A particle on a square with a triangular roof with four leads

A particle hops with amplitude −1 along the bonds 1–2, 1–4, 1–5, 2–3, 2–5, 3–4, and along semi-infinite chains: one at site 1, two at site 3 and one at site 4. The graph's sites have energies ε, and the chains' sites 0. Is the bottom of the spectrum, E₀, a bound state below the band edge −2?
  (a) ε = (0, 1, 0, 0, 0)
  (b) ε = (0, 0, 0, 0, 0)
  (c) ε = (2, 0, 0, 2, 2)
  (d) ε = (0, 0, 1, 1, −1)

Bounds are rounded outwards (lower ones down, upper ones up). Percentages come from the rounded numbers as printed.

(a) No hopping is positive, so for any positive ψ, H minus the ratios Hψ/ψ is a sum of squares. The least ratio is therefore a lower bound, even if ψ is not normalizable. Let ψ change by a factor x with each step out along a chain, where the ratio is then −x − 1/x. With x = 5/11 and ψ = (28, 20, 25, 24, 18), Hψ on the graph is
  −20 − 24 − 18 − 140/11 = −822/11, 20 − 28 − 25 − 18 = −51, −20 − 24 − 250/11 = −734/11, −28 − 25 − 120/11 = −703/11, −28 − 20 = −48
The least ratio is −734/275 there and −146/55 outside, so E₀ ≥ −734/275 ≥ −2.6691.

For an upper bound, take x = 1/2 and ψ = (6, 4, 5, 5, 4). A chain at site i has the amplitudes ψᵢx, ψᵢx², …, which add ψᵢ²x²/(1 − x²) to the squared norm and −2ψᵢ²x/(1 − x²) to the energy. Over the chains Σψᵢ² = 111, so ⟨H⟩ = [−2(24 + 30 + 24 + 20 + 16 + 25) + 16 − 111·(4/3)]/[118 + 111·(1/3)] = −82/31 ≤ −2.6451. As that is below −2, the particle binds.

Hence −2.6691 ≤ E₀ ≤ −2.6451, a gap of 3.7% of the trial state's binding energy (2.6451 − 2 = 0.6451). Numerically (uncertified) E₀ ≈ −2.6511, so the lower bound has 75% of the slack.

(b) With x = 5/12 and ψ = (23, 21, 20, 18, 16), Hψ is
  −21 − 18 − 16 − 115/12 = −775/12, −23 − 20 − 16 = −59, −21 − 18 − 50/3 = −167/3, −23 − 20 − 15/2 = −101/2, −23 − 21 = −44
The least ratio is −59/21 there and −169/60 outside, so E₀ ≥ −169/60 ≥ −2.8167.

For an upper bound, take x = 2/5 and ψ = (9, 8, 8, 7, 6). Over the chains Σψᵢ² = 258, so ⟨H⟩ = [−2(72 + 63 + 54 + 64 + 48 + 56) − 258·(20/21)]/[294 + 258·(4/21)] = −3359/1201 ≤ −2.7968. As that is below −2, the particle binds.

Hence −2.8167 ≤ E₀ ≤ −2.7968, a gap of 2.5% of the trial state's binding energy (2.7968 − 2 = 0.7968). Numerically E₀ ≈ −2.7986, so the lower bound has 91% of the slack.

(c) With x = 7/12 and ψ = (10, 19, 26, 10, 7), Hψ is
  20 − 19 − 10 − 7 − 35/6 = −131/6, −10 − 26 − 7 = −43, −19 − 10 − 91/3 = −178/3, 20 − 10 − 26 − 35/6 = −131/6, 14 − 10 − 19 = −15
The least ratio is −89/39 there and −193/84 outside, so E₀ ≥ −193/84 ≥ −2.2977.

For an upper bound, take x = 3/5 and ψ = (3, 6, 8, 3, 2). Over the chains Σψᵢ² = 146, so ⟨H⟩ = [−2(18 + 9 + 6 + 48 + 12 + 24) + 18 + 18 + 8 − 146·(15/8)]/[122 + 146·(9/16)] = −3710/1633 ≤ −2.2718. As that is below −2, the particle binds.

Hence −2.2977 ≤ E₀ ≤ −2.2718, a gap of 9.5% of the trial state's binding energy (2.2718 − 2 = 0.2718). Numerically E₀ ≈ −2.2730, so the lower bound has 95% of the slack.

(d) With x = 3/7 and ψ = (26, 23, 12, 12, 27), Hψ is
  −23 − 12 − 27 − 78/7 = −512/7, −26 − 12 − 27 = −65, 12 − 23 − 12 − 72/7 = −233/7, 12 − 26 − 12 − 36/7 = −218/7, −27 − 26 − 23 = −76
The least ratio is −65/23 there and −58/21 outside, so E₀ ≥ −65/23 ≥ −2.8261.

For an upper bound, take x = 2/5 and ψ = (7, 6, 3, 3, 7). Over the chains Σψᵢ² = 76, so ⟨H⟩ = [−2(42 + 21 + 49 + 18 + 42 + 9) + 9 + 9 − 49 − 76·(20/21)]/[152 + 76·(4/21)] = −9773/3496 ≤ −2.7954. As that is below −2, the particle binds.

Hence −2.8261 ≤ E₀ ≤ −2.7954, a gap of 3.9% of the trial state's binding energy (2.7954 − 2 = 0.7954). Numerically E₀ ≈ −2.7974, so the lower bound has 93% of the slack.